Replacing the long-range repulsion in a C₁₂H₁₀ non-Kekulé diradical with one square and one hexagon by a short-range lower bound

The molecule is C₁₂H₁₀, with the SMILES [CH2]C(=C)c1c([CH2])ccc2c1C=C2. Its 12 carbons, numbered in that order, have one π orbital each, and the 13 bonds are 1–2–3, 4–5–6, 7–8–9–10–11–12, 2–4, 4–10, 5–7 and 9–12. The Hamiltonian is H = −t Σ hᵢⱼ + U Σ nᵢ↑nᵢ↓ + Σ Vᵢⱼ(nᵢ − 1)(nⱼ − 1), where hᵢⱼ = Σσ (c†ᵢσ cⱼσ + h.c.) hops along a bond. Here t = 2.4 eV and U = 11.13 eV. The geometry is idealized as flat, with bonds of 1.4 Å, regular rings, radial bonds from the rings and 120° angles in the chains; 1–2–4–5 is trans. The last sum has each pair of atoms once. At r Å apart, Vᵢⱼ is the Mataga–Nishimoto form U/(1 + Ur/14.4) rounded to 0.01 eV, which at the shortest distances gives 5.35 eV at 1.40 Å, 4.40 eV at 1.98 Å and 3.87 eV at 2.425 Å.

E₀ is the lowest energy of this finite Pariser–Parr–Pople model with 12 π electrons. How much of the repulsion can a short-range model keep, while staying below it as an operator?

Bounds are rounded outwards (lower ones down, upper ones up), and the uniform repulsion W is rounded down. Errors come from the printed numbers.

Up to one-body terms the repulsion is ½Σᵢⱼ Vᵢⱼnᵢnⱼ, with Vᵢᵢ = U. Some of its rows are:
atom 1: 11.13, 5.35, 3.87, 3.87, 2.88, 2.62, 2.34, 2.27, 2.62, 3.52, 3.25, 2.52
atom 2: 5.35, 11.13, 5.35, 5.35, 3.87, 3.52, 2.88, 2.62, 2.88, 3.87, 3.10, 2.54
atom 3: 3.87, 5.35, 11.13, 3.87, 3.52, 3.87, 2.62, 2.27, 2.34, 2.88, 2.39, 2.06
atom 4: 3.87, 5.35, 3.87, 11.13, 5.35, 3.87, 3.87, 3.52, 3.87, 5.35, 3.60, 3.10
atom 5: 2.88, 3.87, 3.52, 5.35, 11.13, 5.35, 5.35, 3.87, 3.52, 3.87, 2.81, 2.68
atom 6: 2.62, 3.52, 3.87, 3.87, 5.35, 11.13, 3.87, 2.88, 2.62, 2.88, 2.26, 2.13

Put xᵢ = nᵢ − 1, so that Σxᵢ = 0; all eigenvalues below are on such neutral vectors. If V − W is positive semidefinite on them, dropping ½x·(V − W)x can only lower the energy. This is Onsager's argument, and it leaves the repulsion W and a one-body potential. The simpler model's ground state, tried in the full H, also gives an upper bound. A uniform on-site W can be as large as V's least eigenvalue, 4.425 eV, whose charge pattern is (0.08, −0.27, 0.06, 0.48, −0.36, 0.09, 0.23, −0.25, 0.38, −0.45, 0.22, −0.20). With W = 4.42 eV, the dropped term's mean in H's numerical ground state is spread over V's eigenvectors as follows.

eigenvalue v | ⟨x²⟩ along it | ½(v − 4.42)⟨x²⟩
4.425 | 0.5552 | 0.001
4.799 | 0.4470 | 0.085
4.961 | 0.4748 | 0.128
5.299 | 0.4250 | 0.187
5.961 | 0.3730 | 0.287
6.246 | 0.2687 | 0.245
7.020 | 0.2155 | 0.280
8.041 | 0.2098 | 0.380
8.388 | 0.1401 | 0.278
12.655 | 0.0803 | 0.331
14.988 | 0.0696 | 0.368

A small semidefinite program then chooses, for each of three ranges, a W that is positive semidefinite on neutral vectors and makes that mean nearly least, and V − W ⪰ 0 is checked exactly after rounding. The longest-ranged W is not shown. The table has each entry where some W isn't 0.

atom or pair | V | W on-site | W up to one bond
1 | 11.13 | 7.01 | 6.58
2 | 11.13 | 3.76 | 6.52
3 | 11.13 | 6.45 | 6.34
4 | 11.13 | 4.65 | 6.22
5 | 11.13 | 3.89 | 5.61
6 | 11.13 | 6.03 | 6.18
7 | 11.13 | 4.94 | 6.46
8 | 11.13 | 4.95 | 6.68
9 | 11.13 | 3.75 | 5.48
10 | 11.13 | 4.01 | 5.87
11 | 11.13 | 4.99 | 6.62
12 | 11.13 | 5.18 | 6.43
1–2 | 5.35 | 0 | 1.17
2–3 | 5.35 | 0 | 1.08
2–4 | 5.35 | 0 | 0.91
4–5 | 5.35 | 0 | 0.77
4–10 | 5.35 | 0 | 0.84
5–6 | 5.35 | 0 | 0.53
5–7 | 5.35 | 0 | 0.63
7–8 | 5.35 | 0 | 1.18
8–9 | 5.35 | 0 | 0.78
9–10 | 5.35 | 0 | 0.44
9–12 | 5.35 | 0 | 0.52
10–11 | 5.35 | 0 | 0.78
11–12 | 5.35 | 0 | 1.07

Each interacting model's energy is certified by Barta's inequality in Lieb's cone of spin-reflection-positive states, in about 18 s. The best determinant found, with Sᶻ = 1, gives −19.589 eV, which is 1.769 eV above the last row's upper bound. Errors are measured from that bound, as shares of this correlation energy.

W | largest eigenvalue of V − W | dropped term's mean in H's state | Σ⟨nᵢ↑nᵢ↓⟩ in the simpler model | E₀ ≥ | E₀ ≤ | lower bound's error
none (Hartree) | 14.99 | 9.773 | degenerate | −34.806 | – | 760%
uniform on-site | 10.57 | 2.570 | 1.95 | −24.303 | −20.891 | 166%
on-site | 10.07 | 2.025 | 1.85 | −23.648 | −21.036 | 129%
up to one bond | 7.41 | 0.875 | 1.74 | −22.301 | −21.277 | 53%
up to two bonds | 4.92 | 0.468 | 1.69 | −21.847 | −21.335 | 28%
all of V | 0.00 | 0.000 | 1.63 | −21.359 | −21.358 | –

Cutting V off in the fluctuations x, while keeping the one-body potential, isn't safe. Taking U alone or U and the bonds' Vᵢⱼ as W leaves least eigenvalues of −6.71 and −8.47 eV in V − W, and gives energies of about −14.872 and −22.058 eV, the first of which is above E₀.